Barta bounds for the even (1,3) level of charges 2 and 1 in a plane at R = 8

An electron in ℝ² has H = −½Δ − 2/r_A − 1/r_B in atomic units, with A and B fixed 8 apart. With ξ = (r_A+r_B)/8 and η = (r_B−r_A)/8, the even (1,3) state is f(ξ)g(η), where f has one node and g has 3 nodes. We enclose its energy E without any integral.

Bounds are rounded outwards (lower ones down, upper ones up). Gaps come from the printed bounds.

For E = −(1/32)p², 2r_Ar_B(H−E) acts on fg as the sum of
X = −(ξ²−1)∂² − ξ∂ + p²(ξ²−1) − 24ξ and Y = −(1−η²)∂² + η∂ + p²(1−η²) − 8η.
X's second eigenvalue α and Y's fourth β grow with p and cancel at this level, so α + β ≥ 0 at some p proves E ≥ −(1/32)p². Barta's inequality, applied between the nodes, keeps them within the ranges of Xf/f and Yg/g for trial functions with the right numbers of nodes. These ratios have poles unless Xf and Yg vanish at the nodes.

From below, take p = 3.15, t = (ξ−1)/(ξ+1) in [0,1), and f = (ξ+1)^(3.31) e^(−3.15ξ)h(t). Then Xf/f has the term (6.3×3.81 − 24)ξ ≥ 0.003, and the rest is −22.508 − 9.3011t − [t(1−t)²h″ + (0.5 − 7.98t − 5.12t²)h′]/h. Put h = (t−0.0646)exp(∫v dt) with v ≈ 0.3262, which makes Xf vanish at 0.0646. That makes the rest
−14.9312 − 0.4219t + 1.2305t² − 0.1064t³,
whose turning and end values are −14.9312 at t = 0, −14.9679 at 0.18 and −14.2289 at 1. Adding the ξ term's 0.003, α ≥ −14.965.
Put g = (η+0.828)(η−0.467)(η−0.947)exp(∫v dη) with v = ℓ + (η+0.828)(η−0.467)(η−0.947)(−0.097), where ℓ ≈ 1.1529 + 1.1194η − 0.3023η² has the least degree that makes Yg vanish at −0.828, 0.467 and 0.947. Then Yg/g = 9.9225 − 8η − 9.9225η² − (1−η²)(2.4387 + 2.1686η + 0.5766η² − 0.8010η³ − 0.1706η⁴ + 0.0476η⁵ + 0.0094η⁶) + η(1.1174 + 1.1900η − 0.2455η² − 0.097η³) − (−7.6470 − 8.7275η − 7.0852η² + 1.5865η³ + 0.582η⁴), the last bracket coming from differentiating the factor (η+0.828)(η−0.467)(η−0.947). That is
15.1308 − 0.3237η + 0.2148η² + 1.1376η³ + 0.0682η⁴ − 0.8487η⁵ − 0.1800η⁶ + 0.0476η⁷ + 0.0094η⁸,
whose turning and end values are 15.2303 at η = −1, 15.1939 at −0.84, 15.2331 at −0.45, 15.0804 at 0.26, 15.3200 at 0.87 and 15.2561 at 1. So β ≥ 15.080, α + β ≥ 0.115, and E ≥ −(1/32)(3.15)² ≥ −0.3101. Here and below, coefficients are shown rounded, but each step and value uses the exact ones.

From above, take p = 3.1, and f = (ξ+1)^(3.37) e^(−3.1ξ)h(t). Then Xf/f has the term (6.2×3.87 − 24)ξ ≤ −0.006, and the rest is −22.579 − 9.6719t − [t(1−t)²h″ + (0.5 − 7.66t − 5.24t²)h′]/h. Put h = (t−0.0668)exp(∫v dt) with v ≈ 0.3014, which makes Xf vanish at 0.0668. That makes the rest
−15.2447 − 1.0484t + 1.1583t² − 0.0909t³,
whose turning and end values are −15.2447 at t = 0, −15.4911 at 0.48 and −15.2256 at 1. Adding the ξ term's −0.006, α ≤ −15.231.
Put g = (η+0.823)(η−0.462)(η−0.946)exp(∫v dη) with v = ℓ + (η+0.823)(η−0.462)(η−0.946)(−0.051), where ℓ ≈ 1.1626 + 1.0589η − 0.3292η² has the least degree that makes Yg vanish at −0.823, 0.462 and 0.946. Then Yg/g = 9.61 − 8η − 9.61η² − (1−η²)(2.4051 + 1.9089η + 0.3624η² − 0.7727η³ − 0.0221η⁴ + 0.0305η⁵ + 0.0026η⁶) + η(1.1443 + 1.0957η − 0.2994η² − 0.051η³) − (−7.8449 − 8.8950η − 6.3478η² + 1.8558η³ + 0.306η⁴)
= 15.0498 + 0.1304η − 0.1238η² + 0.5264η³ + 0.0276η⁴ − 0.8033η⁵ − 0.0247η⁶ + 0.0305η⁷ + 0.0026η⁸,
whose turning and end values are 15.0473 at η = −1, 14.8512 at −0.74, 15.1387 at 0.63 and 14.8154 at 1. So β ≤ 15.139, α + β ≤ −0.092, and E ≤ −(1/32)(3.1)² ≤ −0.3003.

At p = 3.15, α's floor −14.965 becomes −24.81 with the node 0.0646 at 0.0546 and −16.29 with the node 0.0646 at 0.0746. At p = 3.15, β's floor 15.080 becomes 14.35 with the node −0.828 at −0.878, 13.49 with the node −0.828 at −0.778, 12.97 with the node 0.467 at 0.417, 13.24 with the node 0.467 at 0.517, 2.69 with the node 0.947 at 0.897, −1151.01 with the node 0.947 at 0.997 and 14.95 without the coefficient −0.097. Without (ξ+1)^(3.31), Xf/f would fall like −20.85ξ and give no bound.

Tuning p, the nodes and the polynomials in the two exponents, of the listed degrees in t and η, gives these bounds on E. It starts from a fit to the finite-difference results below. The slack is how far the floors lie under α and β at the true p.
degrees | lower | upper | gap/(−E) | slack under α, β | time
1, 3 | −0.3081 | −0.3032 | 1.6% | 0.02, 0.1 | 0.1 s
1, 4 | −0.3073 | −0.3036 | 1.2% | 0.02, 0.05 | 0.1 s
2, 5 | −0.30616 | −0.30600 | 0.052% | 0.004, 0.002 | 0.1 s
2, 6 | −0.30615 | −0.30600 | 0.049% | 0.004, 0.002 | 0.1 s
3, 7 | −0.306058 | −0.306042 | 0.0052% | 3×10⁻⁵, 0.0003 | 0.2 s
4, 9 | −0.3060530 | −0.3060516 | 0.00046% | 6×10⁻⁶, 4×10⁻⁵ | 0.2 s
5, 11 | −0.306052303 | −0.306052222 | 2.6×10⁻⁵% | <10⁻⁶, 3×10⁻⁶ | 0.3 s

Finite differences, uncertified, give E ≈ −0.306052 and α = −β ≈ −15.12, with f vanishing at t ≈ 0.066 and g vanishing at η ≈ −0.826, 0.463 and 0.947.